From DQ towards DQG, one inequality at a time: triplet BiH, (6e, 5o)

The bond length is set to 1.80 Å. H is the Coulomb Hamiltonian of 6 electrons in the 5 natural orbitals of a ³A₂ CASSCF/def2-SVP (core potential on Bi) solution, with 9 inner orbitals (4 a₁, 1 a₂, 2 b₁, 2 b₂) kept full. This finite model is defined by its integrals in double precision, and its lower bounds say nothing about the continuum.

Orbitals (C2v labels; main atomic weights):
1 (a₁): Bi 6sσ
2 (a₁): σ; H 1s 50%, Bi 6p 49%
3 (b₁), 4 (b₂): Bi 6pπ
5 (a₁): σ*; Bi 6p 48%, H 1s 45%

The determinant Φ with occupations |22110⟩ and unpaired spins up lies at −214.1307 hartree. E is H's lowest triplet eigenvalue, in millihartree (mEh) from there, and −E will be called the correlation energy. Starting from the DQ lower bound, how much does each short violated inequality of type G buy?

Energy bounds are rounded outwards (lower ones down, upper ones up). The gaps and percentages that follow come from the printed numbers, and are rounded up where marked ≤.

⟨H⟩ is linear in the one- and two-electron density matrices (the moments), so its minimum under conditions that every state obeys is a lower bound, here certified in interval arithmetic. The minimizing moments are called the optimum. With annihilators a, occupations n = a†a and their total N, ⟨B†B⟩ ≥ 0 for any linear combination B of monomials aa (D), a†a† (Q) or a†a (G). With S_z = S = 1, the sum rules are ⟨X(N↑ − 4)⟩ = ⟨X(N↓ − 2)⟩ = ⟨XS₊⟩ = 0 for X = 1 or a†a.

Full CI (12 ³A₂ functions) gives a state Ψ with the leading weights |22110⟩ 0.9732, |20112⟩ 0.0216, |21111⟩ 0.0037, |12111⟩ 0.0009, |02112⟩ 0.0003 and occupations 1.998, 1.953, 1.000, 1.000, 0.049. Ψ proves E ≤ −22.1115 and is numerically exact, so a lower bound's gap to that is its own slack. DQ gives E ≥ −23.653, a gap of 7.0% of the correlation energy, and DQG gives E ≥ −22.1116 (≤ 0.00046%, in 0.06 s). Each step below finds a few monomials that expose a violation in the last optimum, imposes the condition on all their combinations (a small block of its matrix), and minimizes again. Progress is given as a share of the way from DQ to DQG. Moments are uncertified, and those of the DQ optimum include the occupations 1.995, 1.954, 1.002, 1.002, 0.047.

Step 1. The optimum violates G on orbital 5 [σ*]. For B = a†₅↑a₅↓, B†B = (1−n₅↑)n₅↓ = n₅↓ − n₅↑n₅↓ has the mean 0.001 in Ψ, but −0.007 in that optimum. Then E ≥ −23.202, up by 0.451, and 29% of the way.

Step 2. The optimum violates G on orbitals 1 [Bi 6sσ], 2 [σ] and 5 [σ*]. Take B₁ = a†₅↑a₂↑, B₂ = a†₂↓a₅↓ and B₃ = a†₁↓a₅↓.
rounded mean of | Ψ | after step 1
B₁†B₁ = n₂↑(1−n₅↑) = n₂↑ − n₂↑n₅↑ | 0.9744 | 0.9731
B₂†B₂ = (1−n₂↓)n₅↓ = n₅↓ − n₂↓n₅↓ | 0.0226 | 0.0218
B₃†B₃ = (1−n₁↓)n₅↓ = n₅↓ − n₁↓n₅↓ | 0.0006 | 0.0024
B₁†B₂ = a†₂↑a₅↑a†₂↓a₅↓ = a†₂↑a†₂↓a₅↓a₅↑ | −0.1452 | −0.1458
B₁†B₃ = a†₂↑a₅↑a†₁↓a₅↓ = −a†₁↓a†₂↑a₅↓a₅↑ | −0.0059 | −0.0104
B₂†B₃ = −n₅↓a†₁↓a₂↓ | 0.0005 | −0.0024
For B = B₁ + 5B₂ + 4B₃, the last column gives ⟨B†B⟩ = 0.9731 + 25×0.0218 + 16×0.0024 − 10×0.1458 − 8×0.0104 − 40×0.0024 = −0.0807, against 0.0698 in Ψ. Then E ≥ −23.034, up by 0.168, and 40% of the way.

Step 3. The optimum violates G on orbitals 2 [σ] and 5 [σ*]. Take B₁ = a†₅↑a₂↓ and B₂ = a†₅↑a₅↓.
rounded mean of | Ψ | after step 2
B₁†B₁ = n₂↓(1−n₅↑) = n₂↓ − n₂↓n₅↑ | 0.9735 | 0.9718
B₂†B₂ = (1−n₅↑)n₅↓ = n₅↓ − n₅↑n₅↓ | 0.0012 | 0.0000
B₁†B₂ = (1 − n₅↑)a†₂↓a₅↓ | −0.0301 | −0.0392
In the last column B₂ has a mean square of about zero, which by Cauchy–Schwarz leaves no room for such a cross term. For B = B₁ + 16B₂, ⟨B†B⟩ = 0.9718 + 256×0.0000 − 32×0.0392 = −0.2826, against 0.3175 in Ψ. Then E ≥ −22.871, up by 0.163, and 51% of the way.

Step 4. The optimum violates G on orbitals 1 [Bi 6sσ] and 5 [σ*]. Take B₁ = a†₅↑a₁↓, B₂ = a†₅↑a₅↓ and B₃ = a†₁↑a₅↓.
rounded mean of | Ψ | after step 3
B₁†B₁ = n₁↓(1−n₅↑) = n₁↓ − n₁↓n₅↑ | 0.9742 | 0.9735
B₂†B₂ = (1−n₅↑)n₅↓ = n₅↓ − n₅↑n₅↓ | 0.0012 | 0.0012
B₃†B₃ = (1−n₁↑)n₅↓ = n₅↓ − n₁↑n₅↓ | 0.0004 | 0.0004
B₁†B₂ = (1 − n₅↑)a†₁↓a₅↓ | 0.0153 | 0.0257
B₁†B₃ = a†₁↓a₅↑a†₁↑a₅↓ = −a†₁↑a†₁↓a₅↓a₅↑ | 0.0186 | 0.0265
B₂†B₃ = −n₅↓a†₁↑a₅↑ | 0.0001 | −0.0004
For B = B₁ − 10B₂ − 14B₃, the last column gives ⟨B†B⟩ = 0.9735 + 100×0.0012 + 196×0.0004 − 20×0.0257 − 28×0.0265 − 280×0.0004 = −0.1961, against 0.3738 in Ψ. Then E ≥ −22.656, up by 0.215, and 65% of the way.

Step 5. The optimum violates G on orbitals 1 [Bi 6sσ] and 2 [σ]. Take B₁ = a†₁↑a₂↓ and B₂ = a†₂↑a₂↓.
rounded mean of | Ψ | after step 4
B₁†B₁ = (1−n₁↑)n₂↓ = n₂↓ − n₁↑n₂↓ | 0.0006 | 0.0009
B₂†B₂ = (1−n₂↑)n₂↓ = n₂↓ − n₂↑n₂↓ | 0.0010 | 0.0005
B₁†B₂ = −n₂↓a†₂↑a₁↑ | −0.0004 | −0.0013
In the last column the cross term's size exceeds the Cauchy–Schwarz limit √(0.0009×0.0005) = 0.0007. For B = B₁ + B₂, ⟨B†B⟩ = 0.0009 + 0.0005 − 2×0.0013 = −0.0012, against 0.0008 in Ψ. Then E ≥ −22.625, up by 0.031, and 67% of the way.

Step 6. The optimum violates G on orbitals 1 [Bi 6sσ] and 2 [σ]. Take B₁ = a†₂↑a₁↓, B₂ = a†₂↑a₂↓ and B₃ = a†₁↑a₂↓.
rounded mean of | Ψ | after step 5
B₁†B₁ = n₁↓(1−n₂↑) = n₁↓ − n₁↓n₂↑ | 0.0226 | 0.0224
B₂†B₂ = (1−n₂↑)n₂↓ = n₂↓ − n₂↑n₂↓ | 0.0010 | 0.0010
B₃†B₃ = (1−n₁↑)n₂↓ = n₂↓ − n₁↑n₂↓ | 0.0006 | 0.0009
B₁†B₂ = (1 − n₂↑)a†₁↓a₂↓ | −0.0009 | −0.0014
B₁†B₃ = a†₁↓a₂↑a†₁↑a₂↓ = −a†₁↑a†₁↓a₂↓a₂↑ | −0.0028 | −0.0035
B₂†B₃ = −n₂↓a†₁↑a₂↑ | −0.0004 | −0.0009
For B = B₁ + 3B₂ + 4B₃, the last column gives ⟨B†B⟩ = 0.0224 + 9×0.0010 + 16×0.0009 − 6×0.0014 − 8×0.0035 − 24×0.0009 = −0.0122, against 0.0038 in Ψ. Then E ≥ −22.497, up by 0.128, and 75% of the way.

Step 7. The optimum violates G on orbitals 1 [Bi 6sσ], 2 [σ] and 5 [σ*]. Take B₁ = a†₅↑a₁↓, B₂ = a†₅↑a₂↓ and B₃ = a†₅↑a₅↓.
rounded mean of | Ψ | after step 6
B₁†B₁ = n₁↓(1−n₅↑) = n₁↓ − n₁↓n₅↑ | 0.9742 | 0.9734
B₂†B₂ = n₂↓(1−n₅↑) = n₂↓ − n₂↓n₅↑ | 0.9735 | 0.9725
B₃†B₃ = (1−n₅↑)n₅↓ = n₅↓ − n₅↑n₅↓ | 0.0012 | 0.0012
B₁†B₂ = (1 − n₅↑)a†₁↓a₂↓ | 0.0005 | 0.0006
B₁†B₃ = (1 − n₅↑)a†₁↓a₅↓ | 0.0153 | 0.0211
B₂†B₃ = (1 − n₅↑)a†₂↓a₅↓ | −0.0301 | −0.0342
For B = B₁ − B₂ − 29B₃, the last column gives ⟨B†B⟩ = 0.9734 + 0.9725 + 841×0.0012 − 2×0.0006 − 58×0.0211 − 58×0.0342 = −0.2535, against 0.3227 in Ψ. Then E ≥ −22.420, up by 0.077, and 80% of the way.

Step 8. The optimum violates G on orbitals 2 [σ] and 5 [σ*]. Take B₁ = a†₅↑a₂↓ and B₂ = a†₂↑a₂↓.
rounded mean of | Ψ | after step 7
B₁†B₁ = n₂↓(1−n₅↑) = n₂↓ − n₂↓n₅↑ | 0.97349 | 0.97255
B₂†B₂ = (1−n₂↑)n₂↓ = n₂↓ − n₂↑n₂↓ | 0.00097 | 0.00088
B₁†B₂ = −n₂↓a†₂↑a₅↑ | −0.02998 | −0.03292
In the last column the cross term's size exceeds the Cauchy–Schwarz limit √(0.97255×0.00088) = 0.02925. For B = B₁ + 23B₂, ⟨B†B⟩ = 0.97255 + 529×0.00088 − 46×0.03292 = −0.07625, against 0.10754 in Ψ. Then E ≥ −22.406, up by 0.014, and 81% of the way.

Step 9. The optimum violates G on orbitals 1 [Bi 6sσ], 2 [σ] and 5 [σ*]. Take B₁ = a†₅↓a₂↓, B₂ = a†₂↑a₁↑ and B₃ = a†₁↓a₂↓.
rounded mean of | Ψ | after step 8
B₁†B₁ = n₂↓(1−n₅↓) = n₂↓ − n₂↓n₅↓ | 0.97489 | 0.97447
B₂†B₂ = n₁↑(1−n₂↑) = n₁↑ − n₁↑n₂↑ | 0.02262 | 0.02276
B₃†B₃ = (1−n₁↓)n₂↓ = n₂↓ − n₁↓n₂↓ | 0.00111 | 0.00033
B₁†B₂ = a†₂↓a₅↓a†₂↑a₁↑ = a†₂↑a†₂↓a₅↓a₁↑ | −0.00227 | −0.00252
B₁†B₃ = −n₂↓a†₁↓a₅↓ | −0.01539 | −0.01779
B₂†B₃ = a†₁↑a₂↑a†₁↓a₂↓ = a†₁↑a†₁↓a₂↓a₂↑ | 0.00277 | 0.00324
For B = B₁ − 4B₂ + 32B₃, the last column gives ⟨B†B⟩ = 0.97447 + 16×0.02276 + 1024×0.00033 + 8×0.00252 − 64×0.01779 − 256×0.00324 = −0.27129, against 0.79753 in Ψ. Then E ≥ −22.351, up by 0.055, and 84% of the way.

Step 10. The optimum violates G on orbitals 1 [Bi 6sσ], 2 [σ], 3 [Bi 6pπ] and 5 [σ*]. Take B₁ = a†₅↑a₃↑, B₂ = a†₂↓a₃↓ and B₃ = a†₁↓a₃↓.
rounded mean of | Ψ | after step 9
B₁†B₁ = n₃↑(1−n₅↑) = n₃↑ − n₃↑n₅↑ | 0.97442 | 0.97374
B₂†B₂ = (1−n₂↓)n₃↓ = n₃↓ − n₂↓n₃↓ | 0.00093 | 0.00139
B₃†B₃ = (1−n₁↓)n₃↓ = n₃↓ − n₁↓n₃↓ | 0.00024 | 0.00036
B₁†B₂ = a†₃↑a₅↑a†₂↓a₃↓ = a†₂↓a†₃↑a₅↑a₃↓ | −0.03006 | −0.03220
B₁†B₃ = a†₃↑a₅↑a†₁↓a₃↓ = a†₁↓a†₃↑a₅↑a₃↓ | 0.01527 | 0.01685
B₂†B₃ = −n₃↓a†₁↓a₂↓ | −0.00047 | −0.00014
For B = B₁ + 14B₂ − 19B₃, the last column gives ⟨B†B⟩ = 0.97374 + 196×0.00139 + 361×0.00036 − 28×0.03220 − 38×0.01685 + 532×0.00014 = −0.09128, against 0.07144 in Ψ. Then E ≥ −22.351, with no visible gain.

Some later steps, taken in the same way:
step | type | the block's lowest eigenvalue | E ≥ | of the way | gap over −E
15 | G | −0.00013 | −22.320 | 86% | 0.94%
20 | G | −0.00013 | −22.310 | 87% | 0.90%
30 | G | −0.000036 | −22.272 | 90% | 0.73%
40 | G | −0.000030 | −22.247 | 91% | 0.61%

At step 10, withdrawing the block of step 1, 2, 3, 4, 5, 6, 7, 8, 9 or 10 would cost under 0.001, 0.078, under 0.001, 0.147, under 0.001, 0.106, 0.087, 0.018, 0.055 or under 0.001 mEh. After step 40, the whole matrix still has an eigenvalue of −0.0010 in G.